Eight s and d bosons between the U(5), O(6) and SU(3) limits: the lowest L = 2 level

In the interacting boson model of a nucleus, eight bosons occupy one s and five d states. With n_d the number of d bosons, d̃_m = (−1)^m d_(−m) and T_k = [d† × d̃] coupled to rank k,
H = 15 n_d − Q·Q + 2 T₄·T₄, Q = d†s + s†d̃ − 0.4 (√7/2) T₂,
in units of the quadrupole strength. Bound E, the lowest energy with angular momentum L = 2.

After allowing for any numerical error, bounds are rounded outwards (lower ones down, upper ones up), and gaps come from the printed numbers. In the pair matrices, diagonal elements are rounded down, and the others away from zero.

Q = 0.6 Q′ + 0.4 Q″ mixes generators of O(6) and SU(3), so Q·Q = 0.6 Q′·Q′ + 0.4 Q″·Q″ − 0.42 T₂·T₂. In the labels σ of O(6) and τ of O(5), Q′·Q′ = σ(σ + 4) − τ(τ + 3), while Q″·Q″ = C/2 − 3L(L + 1)/8 with the SU(3) Casimir C = λ² + μ² + λμ + 3λ + 3μ, and T₂·T₂ = [4n_d(n_d + 5) − 4τ(τ + 3) + L(L + 1)]/14. Also T₄·T₄ = 18n_d(n_d + 5)/35 − [3τ(τ + 3) + L(L + 1)]/14. So at L = 2, H = f − 0.6 σ(σ + 4) − 0.2 C, with f = (726/35) n_d + (201/175) n_d² + (9/175) τ(τ + 3) + 39/175, and E is at least the sum of the parts' minima. This L allows τ = 1, 2, 4, 5, 7, … with n_d = τ, τ + 2, …, and f is least at n_d = 1, τ = 1. With σ ≤ 8 and C ≤ 16·19 (at λ = 16, μ = 0), E ≥ 22.32 − 57.6 − 60.8 ≥ −96.08. The first two parts both conserve τ, and together are tridiagonal in n_d, since σ(σ + 4) = 8·12 − P†P with P = d̃·d̃ − s². At τ = 1 the diagonal is (−10.08, 6264/175, 3516/35, 32184/175) and the off-diagonal −0.6·(√588, √720, √396), with no eigenvalue below −14.49. Next, τ = 2 has none below 3.82, τ = 4 none below 51.11 and τ = 5 none below 79.93, nor do the remaining τ. So E ≥ −14.49 − 60.8 ≥ −75.29.

H is also a sum over 28 pairs, once one-body terms are shared among 7 partners. On the pair states (s², d²) of spin 0, (sd, d²) of spin 2 and d² of spin 4, the pair Hamiltonian, rounded so that its lowest eigenvalues can only fall, is [−1.4286, −4.4722; −4.4722, 11.5885], [−0.24, 1.4967; 1.4967, 7.1257] and 4.8457, with lowest eigenvalues ≥ −2.817, −0.5326 and 4.8457. So E ≥ 28·(−2.817) ≥ −78.88. Fixing ⟨L·L⟩ = 6 gives −61.52. That optimum is no state, since its unrounded moments give ⟨|d†s − s†d̃|²⟩ ≈ −9.9 and ⟨T₃·T₃⟩ ≈ −1.5.

Squares of one-body operators can't be negative, so they can be subtracted from H first, as can any multiple of L·L − 6, which vanishes in this sector. The best choice, rounded, is O₁†·O₁ + 0.687 (L·L − 6), with O₁ = −0.33 d†s + 0.88 s†d̃ + 0.13 (√7/2) T₂. The pair matrices become [−1.437, −3.1735; −3.1735, 18.5132], [−1.7576, 1.3629; 1.3629, 10.0001] and −1.9274, with lowest eigenvalues ≥ −1.9297, −1.9136 and −1.9274. So E ≥ 28·(−1.9297) ≥ −54.04. Unrounded, the bound is −53.95. Reoptimized, it falls to −57.03 without the squares of rank 2, while any other one kind can be left out to these digits.

The lowest L = 2 states of the three symmetry limits, and diagonalization (95 states), give upper bounds. The relaxations' moments are uncertified.
source | bound on E | ⟨n_d⟩ | ⟨n_d²⟩ | ⟨Q·Q⟩ | ⟨T₄·T₄⟩
U(5) vibrator | ≤ −31.67 | 1.00 | 1.00 | 50.28 | 1.80
O(6) γ-soft rotor | ≤ −15.99 | 3.33 | 13.25 | 94.19 | 14.10
SU(3) rotor | ≤ 23.17 | 5.04 | 27.40 | 100.79 | 24.14
diagonalization | ≤ −46.99 | 1.65 | 3.75 | 81.27 | 4.74
with squares (30 ms) | ≥ −53.95 | 1.07 | 3.78 | 77.76 | 3.88
pairs and L·L (30 ms) | ≥ −61.52 | 0.81 | 6.50 | 84.52 | 5.41
So −53.95 ≤ E ≤ −46.99, with the lower bound from the unrounded squares, which aren't printed. Relative to the quadrupole energy 81.27, the gaps are 60% for the separate Casimirs, 35% for the tridiagonal bound, 18% for pairs with ⟨L·L⟩ fixed and 8.6% with squares. Those last two fix only the mean of L·L, and mixing 3/136 of the true L = 16 level into the L = 0 one meets that at the energy (3/136)·135.68 + (133/136)·(−57.17) ≈ −52.92, which no positivity condition could exclude.

Two lower bounds and the upper bound, for even L up to 8:
L | tridiagonal | with squares | E ≤
0 | −90.03 | −58.05 | −57.17
2 | −75.29 | −53.95 | −46.99
4 | −56.46 | −44.32 | −32.40
6 | −33.74 | −29.15 | −13.70
8 | −7.23 | −8.44 | 8.86
E(2) − E(0) lies between 3.22 and 11.06, and the ratio [E(4) − E(0)]/[E(2) − E(0)] between 1.24 and 7.70.